The monomer–dimer gas on the sodalite net with two types of bond

The infinite sodalite net has sites A to F in each cell (r₁,r₂,r₃). With a bare letter meaning cell 0, the bonds of type 1 are the translates of A–D(1,0,0), A–E(0,0,−1), B–D, B–F(0,0,−1), C–E and C–F(1,0,0); those of type 2 are the translates of A–B, A–C, B–C(0,1,0), D–E(0,1,0), D–F and E–F. Dimers cover bonds, no two sharing a site, with activity z on type 1 and 2z on type 2, where z = 1/2. Bound the pressure p = lim (ln Z)/N per site.

Bounds are rounded outwards (lower ones down, upper ones up). Gaps and percentages come from the printed numbers.

By Heilmann–Lieb the matching polynomial's roots are real, with squares x ≤ 4×5 = 20, as a path continues along bonds of total weight at most 5. So p is the mean of g(x) = ½ ln(1 + (1/2)x), whose derivatives alternate in sign. By Godsil, ⟨xᵏ⟩ counts closed walks of length 2k on the tree of self-avoiding paths, each outward step weighted by its activity over z.

From any site, the paths of 1, 2, … steps weigh 6, 26, 114, 482, 2058, and the closed walks of 2, 4, … steps 6, 6² + 2×5 + 2×2×4 = 62, 6³ + 2×6×26 + 2×5² + 2×2×4² + 114 = 756, then 10006 and 139116.
With three rings of 4 bonds per cell, of total weight 12, the mean first departs from that on the tree of all non-reversing paths at k = 4: 10022 − 8×12/6 = 10006.

For k = 0, 1, …, the moments mₖ = ⟨xᵏ⟩ begin 1, 6, 62, 756, 10006, 139116, 1998954, 29410716. The means of (20 − x)xᵏ begin 14, 58, 484, 5114, 61004, 783366.

A Gauss, Radau or Lobatto rule replaces the spectrum by a few weighted nodes with the same moments up to order K, fixing none, one or both ends of x's range as nodes. The others are the roots of a polynomial that is orthogonal under the weight which vanishes at those ends. The rule integrates a Hermite interpolant of g, whose remainder has one sign, so rules with a node at 0 give lower bounds and the others upper bounds.
K = 1: Lobatto gives (7/10) g(0) + (3/10) g(20), so p ≥ 0.359.
   Gauss gives g(6), so p ≤ 0.694.
K = 2: Radau gives (13/31) g(0) + (18/31) g(31/3), so p ≥ 0.528.
   Radau gives (98/111) g(29/7) + (13/111) g(20) ≈ 0.4954 + 0.1404, so p ≤ 0.636.
K = 3: Lobatto gives (853/2420) g(0) + 0.5963 g(242/29) + (173/3380) g(20) ≈ 0 + 0.490 + 0.061, so p ≥ 0.551.
   Gauss, from the roots of 13x² − 192x + 346, gives 0.6310 g((96 − √4718)/13) + 0.3690 g((96 + √4718)/13) ≈ 0.227 + 0.368, so p ≤ 0.595.
K = 4: Radau, from the roots of 173x² − 3291x + 12209, gives 0.2612 g(0) + 0.4845 g(5.051) + 0.2543 g(13.97) ≈ 0 + 0.305 + 0.264, so p ≥ 0.569.
   Radau, from the roots of 853x² − 10881x + 15589, gives 0.5615 g(1.645) + 0.41563 g(11.111) + 0.02291 g(20) ≈ 0.1685 + 0.3908 + 0.0275, so p ≤ 0.587.
K = 5: Lobatto, from the roots of 15589x² − 265764x + 843235, gives 0.2334 g(0) + 0.4540 g(4.215) + 0.302193 g(12.8332) + 0.010414 g(20) ≈ 0 + 0.25738 + 0.30276 + 0.01249, so p ≥ 0.5726.
   Gauss, from the roots of 1063x³ − 24822x² + 142963x − 122442, gives 0.44194 g(1.0338) + 0.37355 g(7.5399) + 0.18451 g(14.777) ≈ 0.0921 + 0.2918 + 0.1962, so p ≤ 0.5801.
K = 6: Radau, from the roots of 183663x³ − 5075770x² + 39673479x − 76700926, gives 0.18916 g(0) + 0.37730 g(2.8903) + 0.29429 g(9.4400) + 0.13925 g(15.306) ≈ 0 + 0.1687 + 0.2566 + 0.1502, so p ≥ 0.5755.
   Radau, from the roots of 1968027x³ − 42074410x² + 215176371x − 155764654, gives 0.4038 g(0.8639) + 0.36496 g(6.5691) + 0.226513 g(13.9459) + 0.004738 g(20) ≈ 0.07249 + 0.26551 + 0.23513 + 0.00568, so p ≤ 0.5789.

Gaps are relative to the last row's midpoint, p ≈ 0.577, and some odd K are skipped.
K | p ≥ | p ≤ | gap/p
6 | 0.5755 | 0.5789 | 0.59%
7 | 0.5761 | 0.5776 | 0.26%
8 | 0.57666 | 0.57734 | 0.12%
10 | 0.57689 | 0.57704 | 0.026%
12 | 0.576940 | 0.576973 | 0.0057%
14 | 0.5769513 | 0.5769586 | 0.0013%
These rules and 14 exact moments took 0.7 s. The Mayer series begins 3/2 − 31/8 + 63/4 − 5003/64 ≈ −64.80, with growing terms. Over a range of z, K = 8 gives:
z | p ≥ | p ≤
1/8 | 0.247324 | 0.247328
1/4 | 0.390708 | 0.390771
1/2 | 0.57666 | 0.57734
1 | 0.7998 | 0.8038
2 | 1.051 | 1.066
5 | 1.412 | 1.455

The covered share of the sites is ρ = ⟨zx/(1 + zx)⟩. Its derivatives in x alternate too, and the rules without the top node are Padé approximants. These are the first few.
ρ ≤ 6z/(1 + 6z) = 0.7500
ρ ≥ 18z/(3 + 31z) ≥ 0.4864
ρ ≤ (78z + 346z²)/(13 + 192z + 346z²) ≤ 0.6420
ρ ≥ (1038z + 9020z²)/(173 + 3291z + 12209z²) ≥ 0.5695
ρ ≤ (6378z + 83026z² + 122442z³)/(1063 + 24822z + 142963z² + 122442z³) ≤ 0.6084
K = 14 gives 0.595675 ≤ ρ ≤ 0.595746. The Bethe approximation, which ignores rings, gives p ≈ 0.57659, and that lies 0.063% of p below the lower bound.